Bottom of the lowest band, from local energies, in a hexagonal lattice with space group P6/mcc

A particle in the infinite continuum has H = −∇² + V, where

V = −8 C₁
C₁ = [cos(3x − 2y) − cos(3x − y) − cos(2x − 3y) + cos(2x + y) + cos(x − 3y) − cos(x + 2y)] cos z

The coordinates are the phases bᵢ·r of the cell's reciprocal basis, so ∇² = ∂x² + ∂x∂y + ∂y² + 0.5∂z², with energies in units of ħ²b₁²/2m. Reciprocal vectors G = (h, j, l) have integer entries, and |G|² = h² + hj + j² + 0.5l². Bound the least energy E₀, which is measured from V's mean.

Bounds are rounded outwards (lower ones down, upper ones up). Percentages come from the printed numbers.

Term by term V ≥ −(8×6) = −48, and subdividing the cell proves V ≥ v = −31. To improve on E₀ ≥ −31, write H = (∇ + ∇S)†·(∇ + ∇S) + ε, with S real and periodic. Here ε = V + ∇²S − |∇S|² is the local energy of exp(−S). The first term is nonnegative and annihilates exp(−S), so min ε ≤ E₀ ≤ max ε (Barta).

Build S from C₁. Each symmetrized wave C below has −∇²C = tC, so its coefficient in ∇Cᵢ·∇Cⱼ is that in CᵢCⱼ times (tᵢ + tⱼ − t)/2.

wave | t | size at most
C₁ | 7.5 | 6
C₂ = cos x + cos y + cos(x − y) | 1 | 3
C₃ = cos 2z | 2 | 1
C₄ = cos(2x − y) + cos(x − 2y) + cos(x + y) | 3 | 3
C₅ = [cos x + cos y + cos(x − y)] cos 2z | 3 | 3
C₆ = [cos(2x − y) + cos(x − 2y) + cos(x + y)] cos 2z | 5 | 3
C₇ = cos(3x − 2y) + cos(3x − y) + cos(2x − 3y) + cos(2x + y) + cos(x − 3y) + cos(x + 2y) | 7 | 6
C₈ = [cos(3x − 2y) + cos(3x − y) + cos(2x − 3y) + cos(2x + y) + cos(x − 3y) + cos(x + 2y)] cos 2z | 9 | 6
C₉ = cos(4x − 2y) + cos(2x − 4y) + cos(2x + 2y) | 12 | 3
C₁₀ = [cos(4x − 2y) + cos(2x − 4y) + cos(2x + 2y)] cos 2z | 14 | 3
C₁₁ = cos 4x + cos 4y + cos(4x − 4y) | 16 | 3
C₁₂ = [cos 4x + cos 4y + cos(4x − 4y)] cos 2z | 18 | 3
C₁₃ = cos(5x − 4y) + cos(5x − y) + cos(4x − 5y) + cos(4x + y) + cos(x − 5y) + cos(x + 4y) | 21 | 6
C₁₄ = [cos(5x − 4y) + cos(5x − y) + cos(4x − 5y) + cos(4x + y) + cos(x − 5y) + cos(x + 4y)] cos 2z | 23 | 6
C₁₅ = cos 5x + cos 5y + cos(5x − 5y) | 25 | 3
C₁₆ = cos(6x − 3y) + cos(3x − 6y) + cos(3x + 3y) | 27 | 3
C₁₇ = [cos 5x + cos 5y + cos(5x − 5y)] cos 2z | 27 | 3
C₁₈ = cos(6x − 4y) + cos(6x − 2y) + cos(4x − 6y) + cos(4x + 2y) + cos(2x − 6y) + cos(2x + 4y) | 28 | 6
C₁₉ = [cos(6x − 3y) + cos(3x − 6y) + cos(3x + 3y)] cos 2z | 29 | 3
C₂₀ = [cos(6x − 4y) + cos(6x − 2y) + cos(4x − 6y) + cos(4x + 2y) + cos(2x − 6y) + cos(2x + 4y)] cos 2z | 30 | 6

C₁² = 3/2 − (1/2) C₂ + (3/2) C₃ − (1/2) C₄ − (1/2) C₅ − (1/2) C₆ + (1/2) C₇ + (1/2) C₈ − (1/2) C₉ − (1/2) C₁₀ − (1/2) C₁₁ − (1/2) C₁₂ + (1/2) C₁₃ + (1/2) C₁₄ − (1/2) C₁₅ − (1/2) C₁₆ − (1/2) C₁₇ + (1/4) C₁₈ − (1/2) C₁₉ + (1/4) C₂₀, so |∇C₁|² = 45/4 − (7/2) C₂ + (39/4) C₃ − 3 C₄ − 3 C₅ − (5/2) C₆ + 2 C₇ + (3/2) C₈ − (3/4) C₉ − (1/4) C₁₀ + (1/4) C₁₁ + (3/4) C₁₂ − (3/2) C₁₃ − 2 C₁₄ + (5/2) C₁₅ + 3 C₁₆ + 3 C₁₇ − (13/8) C₁₈ + (7/2) C₁₉ − (15/8) C₂₀

For S = s₁C₁, ε has mean −11.25 s₁², and its terms include C₁ times −8 − 7.5 s₁.

The coefficient −16/15 would make ∇²S cancel V. Tuned for a term-by-term estimate, S = −0.14 C₁ gives
ε = −0.2205 − 6.95 C₁ + 0.0686 C₂ − 0.1911 C₃ + 0.0588 C₄ + 0.0588 C₅ + 0.049 C₆ − 0.0392 C₇ − 0.0294 C₈ + 0.0147 C₉ + 0.0049 C₁₀ − 0.0049 C₁₁ − 0.0147 C₁₂ + 0.0294 C₁₃ + 0.0392 C₁₄ − 0.049 C₁₅ − 0.0588 C₁₆ − 0.0588 C₁₇ + 0.03185 C₁₈ − 0.0686 C₁₉ + 0.03675 C₂₀.
The waves add up to at most 44.66 in size, so E₀ ≥ −44.9, which is no better than v.

Tuned for the true minimum, S = −0.4 C₁ gives
ε = −1.8 − 5 C₁ + 0.56 C₂ − 1.56 C₃ + 0.48 C₄ + 0.48 C₅ + 0.4 C₆ − 0.32 C₇ − 0.24 C₈ + 0.12 C₉ + 0.04 C₁₀ − 0.04 C₁₁ − 0.12 C₁₂ + 0.24 C₁₃ + 0.32 C₁₄ − 0.4 C₁₅ − 0.48 C₁₆ − 0.48 C₁₇ + 0.26 C₁₈ − 0.56 C₁₉ + 0.3 C₂₀.
Subdivision proves −19.6 ≤ ε ≤ 20 everywhere.

Since min ε is concave in S, it can be maximized numerically, and then proved by subdivision. The listed waves join S in order of their terms' sizes in the last ε above. The shortfall is measured from the upper end of −14.941 ≤ E₀ ≤ −14.940, which Ritz's method and a Schur complement give in 521 fully symmetric functions (the ground state is positive, so it has that symmetry).

waves in S | rounded coefficient of C₁ | E₀ ≥ | relative shortfall | time
C₁ | −0.41 | −19.52 | 31% | 0.3 s
+ C₇, C₁₄ | −0.45 | −19.23 | 29% | 1.2 s
+ C₂, C₁₉, C₂₀ | −0.54 | −18.51 | 24% | 0.8 s
+ C₃, C₄, C₅, C₈, C₁₈ | −0.54 | −16.04 | 7.4% | 0.9 s
+ C₆, C₉, C₁₀, C₁₁, C₁₂, C₁₃, C₁₅, C₁₆, C₁₇ | −0.55 | −15.86 | 6.2% | 1.2 s

Add one wave to C₁ and optimize again, for six of the 19 others. C₃ with a rounded coefficient of −0.83 gives E₀ ≥ −17.93 (removing 35% of the shortfall), C₇ with −0.0066 gives −19.31 (4.6%) and C₁₉ with −0.012 gives −19.18 (7.4%). C₂, C₁₄ and C₂₀ each remove little or nothing.

Second-order perturbation theory gives −8²×(3/2)/7.5 ≈ −12.80, which is provably too high, by about 14% of |E₀|.